The fourth gap of the optical superlattice 2 cos 2x + 8 cos 8x

An atom on the infinite line has H = −d²/dx² + V with V = 2 cos 2x + 8 cos 8x, of period π, in recoil units. Bound the gap between bands 4 and 5.

Bounds are rounded outwards (lower ones down, upper ones up). Percentages, and bounds on the gap for this V, come from the printed numbers.

V is even, so by Floquet theory gap n lies between the levels aₙ and bₙ that grow out of cos nx and sin nx. Here they are a₄ and b₄, of period π. Subdividing the period proves V ≥ v = −9.43, against −10 from the amplitudes alone.

a₄ is the third level among 1, cos 2x, cos 4x, …, where
V × 1 = 2 cos 2x + 8 cos 8x
V cos 2x = 1 + cos 4x + 4 cos 6x + 4 cos 10x
V cos 4x = cos 2x + 4 cos 4x + cos 6x + 4 cos 12x
Twice the mean of f(H − E)g, for f and g up to cos 4x, is the matrix

  [−2E, 2, 0]
  [2, 4 − E, 1]
  [0, 1, 20 − E]

At E = 20.07 its pivots in Gaussian elimination (exact in sign) are −40.1, −16.0 and −0.00738. As three are negative, min–max gives a₄ < 20.07. On the omitted waves H − E ≥ q² + v − E, where q ≥ 6 is the wave number. So the Schur complement is at least the matrix minus Σ uuᵀ/(q² + v − E), with u each wave's column of couplings. For the lower bound take E = 19.72:

omitted | u | denominator
cos 6x | (0, 4, 1) | 36 − 9.43 − 19.72 = 6.85
cos 8x | (8, 0, 0) | 64 − 9.43 − 19.72 = 34.85
cos 10x | (0, 4, 0) | 100 − 9.43 − 19.72 = 70.85
cos 12x | (0, 0, 4) | 144 − 9.43 − 19.72 = 114.85

The entries that change are
(1, 1): −39.44 − 64/34.85 ≈ −41.2764
(2, 2): −15.72 − 16/6.85 − 16/70.85 ≈ −18.2816
(2, 3): 1 − 4/6.85 ≈ 0.4161
(3, 3): 0.28 − 1/6.85 − 16/114.85 ≈ −0.0053

The pivots become −41.3, −18.2 and 0.00422. As only two are negative, a₄ ≥ 19.72.

b₄ is the second level among sin 2x, sin 4x, sin 6x, …, where
V sin 2x = sin 4x − 4 sin 6x + 4 sin 10x
V sin 4x = sin 2x − 4 sin 4x + sin 6x + 4 sin 12x
V sin 6x = −4 sin 2x + sin 4x + sin 8x + 4 sin 14x
Up to sin 6x the matrix is

  [4 − E, 1, −4]
  [1, 12 − E, 1]
  [−4, 1, 36 − E]

At E = 12.12 its pivots are −8.12, 0.00315 and −55.8. As two are negative, b₄ < 12.12. For the lower bound take E = 11.98:

omitted | u | denominator
sin 8x | (0, 0, 1) | 64 − 9.43 − 11.98 = 42.59
sin 10x | (4, 0, 0) | 100 − 9.43 − 11.98 = 78.59
sin 12x | (0, 4, 0) | 144 − 9.43 − 11.98 = 122.59
sin 14x | (0, 0, 4) | 196 − 9.43 − 11.98 = 174.59

The entries that change are
(1, 1): −7.98 − 16/78.59 ≈ −8.18359
(2, 2): 0.02 − 16/122.59 ≈ −0.11052
(3, 3): 24.02 − 1/42.59 − 16/174.59 ≈ 23.90488

The pivots become −8.18, 0.0117 and 3.48. As only one is negative, b₄ ≥ 11.98.

So 7.6 ≤ a₄ − b₄ ≤ 8.09. With other numbers of waves in each sector:

waves | b₄ | a₄ | uncertainty/gap | time
3 | [11.98, 12.12] | [19.72, 20.07] | 6.2% | 2 ms
4 | [11.98, 12.12] | [19.83, 19.98] | 3.7% | 2 ms
5 | [11.98, 12.12] | [19.83, 19.98] | 3.7% | 2 ms
6 | [11.99133, 11.99145] | [19.83, 19.98] | 1.9% | 2 ms
7 | [11.991343, 11.991383] | [19.84206, 19.84274] | 0.0092% | 2 ms
8 | [11.991343, 11.991383] | [19.842096, 19.842142] | 0.0011% | 2 ms
9 | [11.991343, 11.991382] | [19.842096, 19.842142] | 0.0011% | 2 ms
10 | [11.99134429, 11.99134431] | [19.842096, 19.842142] | 0.00059% | 2 ms

The gap therefore lies in [7.85075169, 7.85079771].

Perturbatively, a₄ − b₄ is about twice the amplitude for scattering from wave number −4 to 4. Keeping only forward steps:
−4 → −2 → 0 → 2 → 4: 1×1×1×1/(12×16×12) ≈ 0.000434
−4 → 4: 4
Twice their sum is about 8.00, which is 1.02 times the true value.

Changing one amplitude:

amplitude of cos 8x | a₄ − b₄
−8 | [−7.85, −7.84]
0 | [0.000862, 0.000863]
4 | [3.92, 3.93]
8 | [7.85, 7.86]
16 | [15.6, 15.7]
24 | [23.3, 23.4]

The change of sign proves that gap 4 closes for some amplitude between −8 and 0.